Casimir inequalities for the spin-(1, 1, ½, 1, 1) Heisenberg kagome strip

Each cell n ∈ ℤ has spins aₙ, bₙ, cₙ, dₙ and fₙ of lengths 1, 1, ½, 1 and 1 (ħ = 1), and

H = Σₙ [4 (aₙ·cₙ + bₙ·cₙ + cₙ·dₙ + cₙ·fₙ) + 3 (aₙ·dₙ + bₙ·fₙ + dₙ·aₙ₊₁ + fₙ·bₙ₊₁)].

Bound the ground-state energy per cell, e, in exact rationals by adding angular momenta.

Bounds and percentage ranges are rounded outwards (lower ends down, upper ends up), but a fraction's decimal after ≈ is rounded to the nearest. The gap and percentages come from the printed bounds.

Averaged over n, let x = ⟨aₙ·cₙ + bₙ·cₙ + cₙ·dₙ + cₙ·fₙ⟩/4, y = ⟨aₙ·dₙ + bₙ·fₙ⟩/2 and z = ⟨dₙ·aₙ₊₁ + fₙ·bₙ₊₁⟩/2, so that e = 16x + 6y + 6z. A block here is two groups of spins, with one coupling inside each and one between them. The pairs in a group of total length A add up to [A(A + 1) − Σs(s + 1)]/2, and groups of lengths A ≥ B have a scalar product in [−B(A + 1), AB]. A block's lowest level, averaged over its images under the lattice's symmetries, is a linear inequality on the means, and a linear program combines these.

Single bonds give x ≥ −1, y ≥ −2 and z ≥ −2, so e ≥ −16 − 12 − 12 = −40.

Blocks of three spins:
- (a₁ + c₁ + d₁)² ≥ 3/4 (spin ½ or more) puts its three pairs' sum at or above (3/4 − 2×2 − 3/4)/2, so 2x + y ≥ −2 (the last optimum had −4).
- d₁·(c₁ + a₂) ≥ −1×(3/2 + 1), so x + z ≥ −5/2 (was −3).
Then e = 6(2x + y) + 4(x + z) + 2z ≥ −12 − 10 − 4 = −26. An optimal point is x = −1/2, y = −1, z = −2. Such blocks of four, five or six gain nothing in x, y and z alone.

Bring in the uncoupled p = ⟨cₙ·aₙ₊₁ + cₙ·bₙ₊₁ + dₙ·cₙ₊₁ + fₙ·cₙ₊₁⟩/4, which must cancel in the end:
- With c₁ + d₁ of length ½ or 3/2, (a₁ + a₂)·(c₁ + d₁) + 2 c₁·d₁ is at least −3/2 − 2 = −7/2 or −9/2 + 1 = −7/2, so 3x + y + z + p ≥ −7/2.
- d₁·(a₁ + a₂) ≥ −1×(2 + 1), so y + z ≥ −3.
- c₁·a₂ ≤ ½×1, so p ≤ 1/2.
Then e = (16/3)(3x + y + z + p) + (2/3)(y + z) − (16/3)p ≥ −56/3 − 2 − 8/3 = −70/3 ≈ −23.3333. An optimal point is x = −1/3, y = −4/3, z = −5/3, p = 1/2.

Bring in the uncoupled q = ⟨aₙ·aₙ₊₁ + bₙ·bₙ₊₁ + dₙ·dₙ₊₁ + fₙ·fₙ₊₁⟩/4, which must cancel in the end:
- With a₁ + c₁ + a₂ of length ½, 3/2 or 5/2, 5 d₁·(a₁ + c₁ + a₂) + 2 (a₁·c₁ + a₁·a₂ + c₁·a₂) is at least −5 − 4 = −9, −25/2 − 1 = −27/2 or −35/2 + 4 = −27/2, so 7x + 5y + 5z + 2p + 2q ≥ −27/2.
- With a₁ + a₂ and c₁ + d₁ of lengths (0, ½), (0, 3/2), (1, ½), (1, 3/2), (2, ½) or (2, 3/2), 4 (a₁ + a₂)·(c₁ + d₁) + a₁·a₂ + 8 c₁·d₁ is at least −10, 2, −13, −7, −13 or −13, so 12x + 4y + 4z + 4p + q ≥ −13.
- With a₁ + c₁ of length ½ or 3/2, −3 a₂·(a₁ + c₁) + 2 a₁·c₁ is at least −3/2 − 2 = −7/2 or −9/2 + 1 = −7/2, so 2x − 3p − 3q ≥ −7/2.
Then e = (2/5)(7x + 5y + 5z + 2p + 2q) + (12x + 4y + 4z + 4p + q) + (3/5)(2x − 3p − 3q) − 3p ≥ −27/5 − 13 − 21/10 − 3/2 = −22. An optimal point is x = −1/2, y = −1, z = −4/3, p = 1/2, q = 1/3.

All two-group blocks of up to six among seven consecutive spins (ordered a₁, b₁, c₁, d₁, f₁, a₂, …), with 12 unknowns, give e ≥ −21.7433 from 10 inequalities, a separate certificate that is not printed. The uncoupled p and q were picked with hindsight, by trying subsets of the means in this program's certificate.

From above, take products of blocks in which two groups at full length are coupled to their least total spin. The projection theorem gives the moments, and a bond between blocks has their product. Periods of 1 and 2 cells were searched.
- Single spins, repeated every cell: point a₁, b₁ up and c₁, d₁, f₁ down. Then x = (−2×1/2 + 2×1/2)/4 = 0, y = −1 and z = −1, so e ≤ −12.
- Pairs, repeated every two cells: couple b₁ with c₁ to total spin ½, pointing down, so that ⟨b₁·c₁⟩ = −1, ⟨bᶻ₁⟩ = −2/3 and ⟨cᶻ₁⟩ = 1/6; likewise f₂ with c₂, pointing up; couple f₁ with b₂ to a singlet, so that ⟨f₁·b₂⟩ = −2; point a₁, a₂ up and d₁, d₂ down. Then x = (−2×1 + 2×0 − 2×1/6 + 2×1/6)/8 = −1/4, y = (−2×1 + 2×0)/4 = −1/2 and z = (−2×1 − 2 − 4/9)/4 = −10/9, so e ≤ −41/3 ≈ −13.6667.
- Up to five spins, repeated every two cells: couple a₁ + a₂ (spin 2) with d₁ to total spin 1, pointing up, so that, for example, ⟨a₁·d₁⟩ = −3/2, ⟨aᶻ₁⟩ = 3/4 and ⟨dᶻ₁⟩ = −1/2; likewise f₁ + f₂ with b₂, pointing down; couple b₁ with c₁ to total spin ½, pointing up, so that ⟨b₁·c₁⟩ = −1, ⟨bᶻ₁⟩ = 2/3 and ⟨cᶻ₁⟩ = −1/6; likewise d₂ with c₂, pointing down. Then x = (−2×1 + 2×1/12 − 2×1/8 + 2×1/8)/8 = −11/48, y = (−2×3/2 − 2×1/2)/4 = −1 and z = (−2×3/2 − 2×1/2)/4 = −1, so e ≤ −47/3 ≈ −15.6667.

Numerically, locally translation-invariant density matrices on 8 spins certify e ≥ −20.906 (3 s for the best cluster tried), and a matrix-product state of bond dimension 32 certifies e ≤ −18.962 (3 s). The gap between the rational bounds −21.7433 (from all two-group blocks) and −47/3 is 6.08, about 32% of |e| ≈ 18.962. By the numerical bounds, the rational lower bound's own error is 13 to 46% of that gap.

The matrix-product state has x = −0.2766, y = −0.9973, z = −1.4255, p = 0.1833 and q = 0.5515 (uncertified). Its excess over −22, which includes its own error, is the sum of each inequality's slack times its multiplier:

inequality | slack | multiplier | product
7x + 5y + 5z + 2p + 2q ≥ −27/2 | 0.9194 | 2/5 | 0.3678
12x + 4y + 4z + 4p + q ≥ −13 | 1.2743 | 1 | 1.2743
2x − 3p − 3q ≥ −7/2 | 0.7424 | 3/5 | 0.4454
p ≤ 1/2 | 0.3167 | 3 | 0.9501

These products, from the rounded means, add up to 3.0376.

With coupling J on the y and z bonds, e = 16x + 2Jy + 2Jz. Keep to coupled pairs. Other blocks then matter too:
- c₁·(a₁ + b₁ + d₁ + f₁) ≥ −½×(4 + 1), so x ≥ −5/8.
- With a₁ + d₁ of length 0, 1 or 2, 4 c₁·(a₁ + d₁) + a₁·d₁ is at least 0 − 2 = −2, −4 − 1 = −5 or −6 + 1 = −5, so 8x + y ≥ −5.

J | optimal x, y, z | e ≥
0 to 8/9 | −5/8, 0, −15/8 | −10 − (15/4)J
8/9 to 16 | −1/2, −1, −2 | −8 − 6J